The 5gγ level of LiHe⁴⁺ at R = 2 bohr

An electron in ℝ³ has H = −½Δ − 3/r_A − 2/r_B in atomic units, with A and B fixed 2 apart. In ξ = (r_A+r_B)/2 and η = (r_B−r_A)/2, 5gγ has axial angular momentum m = 4, no node in ξ and no node in η. We enclose the 5gγ eigenvalue E.

Bounds are rounded outwards (lower ones down, upper ones up). Gaps and percentages come from the printed numbers, unless stated otherwise.

At R = 0 the level is the 5g state of charge 5, at −1/2. At large R, 5gγ becomes A's n = 5 parabolic state with n₁ = 0, n₂ = 0, at −9/50. The united-atom series −1/2 + (4/825)R² estimates −0.4806, without proof.

With E = −(1/2)p², 2r_Ar_B(H−E) splits into
X = −∂(ξ²−1)∂ + 16/(ξ²−1) + p²(ξ²−1) − 10ξ on ξ > 1 and Y = −∂(1−η²)∂ + 16/(1−η²) + p²(1−η²) − 2η on |η| < 1.
Let α be X's lowest eigenvalue, and β Y's lowest. Both grow with p, and they cancel at the p of 5gγ. So any p and λ with α ≥ λ ≥ −β prove E ≥ −(1/2)p², and the reverse inequalities prove the reverse.

For a lower bound take p = 0.985 and λ = −20.8, and put ν = 10/2p = 1000/197 and x = 1.97(ξ−1). Expand in Laguerre functions, f = x² e^(−x/2) Σ cₖLₖ⁽⁴⁾(x), whose squared norms go as the binomials C(k+4,4). X is the diagonal 3.94(k+5/2) − ν(ν−1) − 10, plus D†D with D = x d/dx + x/2 − 803/197, minus 15.76/(x+3.94). D†D is a sum of squares that link neighbouring k. The last term is −4 plus more squares, since f²x/(x+3.94) is the minimum of (f−d)² + xd²/3.94 over a second series d with coefficients dₖ. Dropping the squares that reach k ≥ 3 can only lower X + 20.8. It leaves a diagonal tail ≥ 7.77 and this form, exact in the proof and rounded here:
−4.041c₀² − 0.5054c₁² + 57.58c₂² + (2.076c₀ + 5c₁)² + 5(1.076c₁ + 6c₂)² + 4(c₀ − d₀)² + 20(c₁ − d₁)² + 60(c₂ − d₂)² + 5.076(d₀ − d₁)² + 30.46(d₁ − d₂)².
Gaussian elimination, here and below on the exact form, gives the pivots 9.08 (d₀), 2.51 (c₀), 50.7 (d₁), 5.02 (c₁), 63.9 (d₂), 84.5 (c₂). Each negative one counts an eigenvalue under λ, and with no negative pivot, α ≥ −20.8.

On series Σ (2l+1)uₗPₗ⁽⁴⁾(η) of associated Legendre functions, Y − 20.8 has the form Σ C(l+4,8)[(2l+1)(l²+l−22.8)uₗ² + 2(l+5)(uₗ−uₗ₊₁)² + 0.970225(l+5)(l+6)(uₗ−uₗ₊₂)²/(2l+3)]. Dropping the squares that reach l ≥ 8 leaves a tail ≥ 49.2 and this symmetric 4×4 band matrix:
l | diagonal | to l+1 | to l+2 | pivot
4 | 0.7382 | −18 | −7.938 | 0.738
5 | 984.7 | −180 | −73.89 | 546
6 | 12410 | −990 | – | 12069
7 | 83234 | – | – | 83134
With no negative pivot, β ≥ 20.8 and E ≥ −(1/2)(0.985)² ≥ −0.4852.

For an upper bound keep every square, but set the coefficients with k ≥ 3 or l ≥ 8 to zero, which can only raise α and β. At p = 0.98, λ = −20.9 and ν = 250/49, X + 20.9 gives
−4.229c₀² − 1.544c₁² + 54.17c₂² + (2.102c₀ + 5c₁)² + 5(1.102c₁ + 6c₂)² + 15(0.1020c₂)² + 4(c₀ − d₀)² + 20(c₁ − d₁)² + 60(c₂ − d₂)² + 5.102(d₀ − d₁)² + 30.61(d₁ − d₂)² + 107.1d₂²,
which is about −5.5 at (d₀, c₀, d₁, c₁, d₂, c₂) = (9, 22, −1, −6, 0, 1), so α < −20.9. Y − 20.9 gives Σ C(l+4,8)[(2l+1)(l²+l−22.9)uₗ² + 2(l+5)(uₗ−uₗ₊₁)² + 0.9604(l+5)(l+6)(uₗ−uₗ₊₂)²/(2l+3)], which is about −0.24 at (u₄, u₅, u₆, u₇) = (1, 0, 0, 0). So β < 20.9 and E < −0.4802.

Keeping N Laguerre and L Legendre terms, and tuning p, gives these bounds on E. The spreads are the distances between the two bounds on α, and on β, at the true p.
N | L | α spread | β spread | lower | upper | gap/(−E) | time
0 | 0 | – | – | −0.635 | none | – | 20 ms
2 | 2 | 0.5 | 0.9 | −0.507 | −0.479 | 5.8% | 9 ms
3 | 4 | 0.0001 | 3×10⁻⁵ | −0.4829092 | −0.4829065 | 0.00056% | 8 ms
4 | 6 | 2×10⁻⁶ | 5×10⁻¹⁰ | −0.482907356 | −0.482907326 | 6.2×10⁻⁶% | 8 ms
The first row, with no squares, solves 10p + 5/p − 25/p² = −4. With long cuts but one whole group of squares omitted, the bound is −0.535 without the differences of the dₖ (11% too low), −0.523 without 2(1−η) (8.3% too low), −0.520 without D†D (7.7% too low) and −0.501 without p²(1−η²) (3.7% too low). The estimate −0.4806 was 0.48% too high.

Uncertified, the eigenfunctions of X and Y for 5gγ have ⟨ξ⟩ = 4.911, ⟨ξ²⟩ = 26.38, ⟨η⟩ = 0.037 and ⟨η²⟩ = 0.093. So ⟨1/r_A⟩ = (4.911 + 0.037)/(26.38 − 0.093) = 0.188, ⟨1/r_B⟩ = (4.911 − 0.037)/(26.38 − 0.093) = 0.185. Their unrounded values give ⟨−½Δ⟩ = 0.453 and, by the virial theorem, dE/dR = 0.015.

Changing the number of η nodes from 0, cuts that reach a gap of 0.01% before rounding give:
level | ξ, η nodes | p | N | L | E
5gγ | 0, 0 | 0.98 | 3 | 4 | [−0.48291, −0.48290]
6hγ | 0, 1 | 0.83 | 4 | 4 | [−0.34467, −0.34464]
7iγ | 0, 2 | 0.71 | 5 | 5 | [−0.25487, −0.25485]
8kγ | 0, 3 | 0.63 | 6 | 6 | [−0.19542, −0.19541]
9lγ | 0, 4 | 0.56 | 6 | 7 | [−0.15444, −0.15442]